Be³⁺ in a cavity of radius 5 and in an electric field of 0.06, m = 2: bounding the mean square of z from both sides by a moment bootstrap

An electron moves at distance r from a nucleus of charge 4 fixed at the origin. An electric field of 0.06 is parallel to z. A hard wall confines it to r ≤ 5. E is the lowest level with angular momentum 2 about the z axis. In atomic units
  H = −∇²/2 + V, with V = 3z/50 − 4/r.
Take it as known from a trial state that E ≤ −0.86939. The trial state's other means are not bounds, however. The task is to bound the mean square of z in the exact state, without a basis set.

The configurations are |z| ≤ r with r ≤ 5. The lowest state is unique and has no nodes beyond those that its symmetry forces, so it is χ times a function of r and z, where χ = (x + iy)². As ∇²χ = 0, ∇²(χf) = χΔf, where Δf = ∇²f + 2∇χ·∇f/χ. Then
  |∇r|² = 1, |∇z|² = 1, ∇r·∇z = z/r, Δr = 6/r, Δz = 0.
The quantity to bound is the mean of O = z². In the trial state, which comes from a large variational calculation, this mean is about 0.95 (computed).

Let ψ be the lowest state, ⟨X⟩ the mean of X with weight |ψ|², and g = ∇ ln(ψ/χ). For any function f, ⟨f(H − E)⟩ = 0, which after integrating by parts reads
  ⟨f|g|²/2 + f(V − E) − Δf/4⟩ = 0.
For any vector field Y, integrating by parts gives
  ⟨Y·g + div Y/2⟩ = 0,
where div includes the weight |χ|², so that div(h∇v) = ∇h·∇v + hΔv. Here Y and ∇f must stay bounded near the charges, have no jumps, and grow at most like a power, so that no boundary term is left. The bootstrap keeps a few of these identities, forgets that they come from a wave function, and allows any probability distribution of the configuration and of g that satisfies them. The bound is the most extreme mean of any allowed distribution. An identity that this distribution already satisfies can't improve it alone. One that it violates may not either, if other distributions tie with it. To prove a bound, add the identities with multipliers, so that f and Y become sums. Completing the square in g gives
  ⟨f(V − E) − Δf/4 + div Y/2 − |Y|²/(2f)⟩ ≤ 0, provided that f ≥ 0.
As f ≥ 0, this stays true with E raised to −0.86939. Call the function in these brackets U. Then if O + U ≥ C everywhere, ⟨O⟩ ≥ C, and if O − U ≤ C everywhere, ⟨O⟩ ≤ C. “Proved” means that this was verified rigorously for all configurations by Bernstein subdivision. Proved bounds are rounded outwards. Limits are for ε → 0⁺, and a vanishing probability can still add to a mean that is large there. The distributions are rounded, so they meet even the kept identities only to within about 3% of their terms.

Each round scans a list of 26 simple identities for single additions, taking each f with its matching Y. It also looks for groups, by adding all the identities up to some degree and, if they gain, dropping the least useful in turn. It sets aside additions that gain too little, are numerically doubtful, or would bring more than 6 new identities or 14 in all. Of the rest it keeps the one with the largest estimate of ln(old gap/new gap)/(n + 1), even if another has a better bound. Here n is the number of identities added, and the gap is to the trial state's mean of O. Any other additions shown are picked afterwards, and only if their bounds are worse and don't nearly tie. The tests on the distributions also come afterwards, and play no part in the choice.

First the lower bound. Start with (1) and (2):
  (1) f = 1: ⟨|g|²⟩/2 + 3⟨z⟩/50 − 4⟨1/r⟩ − E = 0.
  (2) Y = ∇r: ⟨∇r·g⟩ + 3⟨1/r⟩ = 0.
These alone give nothing beyond the range of O itself (computed).

Round 1. Some of the candidate identities:
  (3) f = r: ⟨r|g|²⟩/2 − 3⟨1/r⟩/2 − 4 + 3⟨rz⟩/50 − E⟨r⟩ = 0.
  (4) Y = r∇r: ⟨r∇r·g⟩ + 7/2 = 0.
  (5) Y = z∇z: ⟨z∇z·g⟩ + 1/2 = 0.
  (6) Y = rz∇z: ⟨rz∇z·g⟩ + ⟨r⟩/2 + ⟨z²/r⟩/2 = 0.
  (7) Y = ∇z: ⟨∇z·g⟩ = 0.
Adding identities to those kept so far would give (computed):
  (3) and (4): no gain (meaning under about 1% of what is left to gain)
  (5): ⟨O⟩ ≥ 0.24
  (6): ⟨O⟩ ≥ 0.31
  (4): no gain
  (7): no gain
Keep (6). With f = 4.6 and Y = 6.4∇r + 0.4rz∇z, ⟨O⟩ ≥ 0.3 is proved.

Round 2. Some of the candidate identities:
  (8) f = z: ⟨z|g|²⟩/2 + 3⟨z²⟩/50 − 4⟨z/r⟩ − E⟨z⟩ = 0.
  (9) Y = z∇r: ⟨z∇r·g⟩ + 7⟨z/r⟩/2 = 0.
Adding identities to those kept so far would give (computed):
  (8) and (9): ⟨O⟩ ≥ 0.33
  (5) and (7): ⟨O⟩ ≥ 0.51
  (5): ⟨O⟩ ≥ 0.43
  (7): ⟨O⟩ ≥ 0.36
  (4): ⟨O⟩ ≥ 0.33
Keep (5) and (7). With f = 4.4 and Y = 6.1∇r + (0.2 + 0.6z + 0.28rz)∇z, ⟨O⟩ ≥ 0.5 is proved.

Round 3. Some of the candidate identities:
  (10) f = z²: ⟨z²|g|²⟩/2 − 1/2 − 4⟨z²/r⟩ + 3⟨z³⟩/50 − E⟨z²⟩ = 0.
  (11) Y = z²∇r: ⟨z²∇r·g⟩ + 4⟨z²/r⟩ = 0.
  (12) f = rz²: ⟨rz²|g|²⟩/2 − ⟨r⟩/2 − 5⟨z²/r⟩/2 − 4⟨z²⟩ + 3⟨rz³⟩/50 − E⟨rz²⟩ = 0.
  (13) Y = rz∇r: ⟨rz∇r·g⟩ + 4⟨z⟩ = 0.
  (14) Y = z²∇z: ⟨z²∇z·g⟩ + ⟨z⟩ = 0.
Adding identities to those kept so far would give (computed):
  (3) and (4): ⟨O⟩ ≥ 0.52
  (8) and (9): ⟨O⟩ ≥ 0.54
  (13): ⟨O⟩ ≥ 0.52
  (3), (10), (11), (12) and (14): ⟨O⟩ ≥ 0.65
Keep (3), (10), (11), (12) and (14). Leaving one of them out would give, for example (computed):
  (3), (10), (11) and (12) alone: ⟨O⟩ ≥ 0.62
  (3), (10), (11) and (14) alone: ⟨O⟩ ≥ 0.52
With f = 6.76 − 0.13r − 0.96z² + 0.16rz² and Y = (9 − 0.9z²)∇r + (0.47 − 0.7z + 0.68rz − 0.05z²)∇z, ⟨O⟩ ≥ 0.63 is proved.
One more round was tried, but did not end in a better proved bound.

Now the upper bound. Start with (1) and (2).
These alone give nothing beyond the range of O itself (computed).

Round 1. Adding identities to those kept so far would give (computed):
  (5): ⟨O⟩ ≤ 8.9
  (7): no gain
  (8) and (9): no gain
Keep (5). With f = 45 and Y = 60∇r − 9z∇z, ⟨O⟩ ≤ 9.1 is proved.

Round 2. Adding identities to those kept so far would give (computed):
  (7): ⟨O⟩ ≤ 7.7
  (9): ⟨O⟩ ≤ 7.7
  (4): ⟨O⟩ ≤ 7.8
  (10) and (11): ⟨O⟩ ≤ 4.3
Keep (10) and (11). Leaving one of them out would give, for example (computed):
  (10) alone: ⟨O⟩ ≤ 8.0
  (11) alone: ⟨O⟩ ≤ 8.7
With f = 5.2 + 4z² and Y = (7 + 4z²)∇r − 4.2z∇z, ⟨O⟩ ≤ 4.4 is proved.

Round 3. Adding identities to those kept so far would give (computed):
  (3) and (4): ⟨O⟩ ≤ 4.1
  (6): no gain
  (4): ⟨O⟩ ≤ 4.2
  (14): ⟨O⟩ ≤ 2.6
  (7): ⟨O⟩ ≤ 4.2
Keep (14). With f = 0.0006 + 5z² and Y = (0.03 + 5z²)∇r + (1.2z + 1.2z²)∇z, ⟨O⟩ ≤ 2.64 is proved.
The allowed distribution with the largest ⟨O⟩ is about this one (computed), which no wave function has:
  probability 0.838 at r = 5, z = −1.2 (at the wall, at 104° to +z), with g = −∇r − 0.04∇z
  probability 0.11 at r = 0.7, z = −0.7 (along −z), with g = −1.01∇r + 0.1∇z
  probability 0.052 at r = 5, z = −5 (at the wall, along −z), with g = −∇r − 0.19∇z

Round 4. Some of the candidate identities, tested on this distribution with E = −0.86939:
  (9) as above.
    Here the left side is 1.29 − 1.27 ≈ 0.02.
  (8) as above.
    Here the left side is −0.63 + 0.15 + 1.45 − 1.17 ≈ −0.20.
  (15) Y = r∇z: ⟨r∇z·g⟩ + ⟨z/r⟩/2 = 0.
    Here the left side is 1.13 − 0.18 ≈ 0.95.
  (3) as above.
    Here the left side is 2.19 − 0.50 − 4.00 − 0.38 + 3.94 ≈ 1.25.
  (4) as above.
    Here the left side is −4.45 + 3.50 ≈ −0.95.
Adding identities to those kept so far would give (computed):
  (8) and (9): ⟨O⟩ ≤ 2.20
  (15): ⟨O⟩ ≤ 2.48
  (3) and (4): ⟨O⟩ ≤ 2.55
Keep (8) and (9). Leaving one of them out would give, for example (computed):
  (9) alone: no gain
  (8) alone: ⟨O⟩ ≤ 2.47
With f = 1.1 − 3.7z + 3.8z² and Y = (1.5 − 4z + 4z²)∇r + (z² − 0.5z)∇z, ⟨O⟩ ≤ 2.24 is proved.

Together, 0.63 ≤ ⟨O⟩ ≤ 2.24.